Slowest relaxation of a stirred mixture of 4 species

N particles react by
A + B ⇌ A + D, k = 2 forward, 1 back
A + C ⇌ 2B, k = 1 forward, 1 back
A + D ⇌ 2D, k = 2 forward, 1 back
2B ⇌ 2C, k = 1 forward, 1 back
B + C ⇌ 2D, k = 4 forward, 1 back
at rates k·nn′/N, or k·n(n − 1)/N for like reactants. Bound the master equation's least nonzero decay rate Δ, over all compositions, as N → ∞.

All bounds are rounded outwards (lower ones down, upper ones up). The percentage width comes from the printed bounds.

Write dp/dt = −Hp/N. Detailed balance holds at A:B:C:D = 1:1:1:2, so H is similar to a sum of positive terms hᵢⱼ, one for each pair of particles. Two particles: H = [[2,−1,0,0], [−2,3,0,−2], [0,0,4,−2], [0,−2,−4,4]] on AB,AD,BC,DD; H = [[1,−2,0], [−1,4,−2], [0,−2,2]] on AC,BB,CC; and H = 0 on any other pair. So a pair term has norm at most 7.373.

Upper bounds. The fractions obey a′ = −ac − 2ad + b² + d², b′ = −2ab + 2ac + ad − 4b² − 4bc + 2c² + d², c′ = −ac + 3b² − 4bc − 2c² + d², d′ = 2ab + ad + 8bc − 3d². Near an equilibrium, linear observables are eigenfunctions up to an error of order 1/√N, so each nonzero eigenvalue x of the linearized dynamics is at least Δ. Among the species present, its matrix is minus the Jacobian. For absent species it is instead minus the rate matrix of one such particle in that background, which counts as lost when a reaction leaves two of them. For example, by composition A:B:C:D,
1:0:0:0 has [[0,0,0,0], [0,2,0,−1], [0,0,1,0], [0,−2,0,3]], x(x − 1)²(x − 4) = 0, so Δ ≤ 1.
1:1:1:2 has [[5,−2,1,−2], [−2,14,−2,−5], [1,−2,9,−4], [−4,−10,−8,11]]/5, x(25x³ − 195x² + 450x − 284) = 0, so Δ ≤ 1.031.

Lower bounds. H² sums products of pair terms that coincide (≥ 0), share one particle (T) or are disjoint (R ≥ 0). If T + tR ≥ κH for n particles and some fixed t, averaging over the n-subsets of N particles gives T + tR(n − 3)/(N − 3) ≥ κH(N − 2)/(n − 2). For large N the left side is at most H², so Δ ≥ κ/(n − 2).

Lower bounds on Δ as n grows. Knabe's version uses only the n-particle gap ε and the pair term's norm, and the other columns are κ/(n − 2):
n | largest matrix | gap ε of H ≥ | Knabe (ε − 7.373)/(n − 2) | t = 0 | t = 1 | t = 100 | seconds
3 | 19 | 0.2674 | none | fails (≈ −4.3) | fails (≈ −4.3) | fails (≈ −4.3) | 0.01
4 | 34 | 1.346 | none | fails (≈ −1.9) | fails (≈ −1.2) | fails (≈ −0.21) | 0.02
5 | 55 | 2.505 | none | fails (≈ −0.93) | fails (≈ −0.20) | 0.761 | 0.03
7 | 119 | 4.612 | none | fails (≈ −0.21) | 0.406 | 0.954 | 0.06
10 | 285 | 7.771 | 0.0497 | 0.117 | 0.650 | 0.9921 | 0.4

So 0.9921 ≤ Δ ≤ 1, a width of 0.79% of the upper bound. A worst state (uncertified) at n = 10, t = 100 has mean composition 90:1:8:1%, against 100:0:0:0% for the best equilibrium above.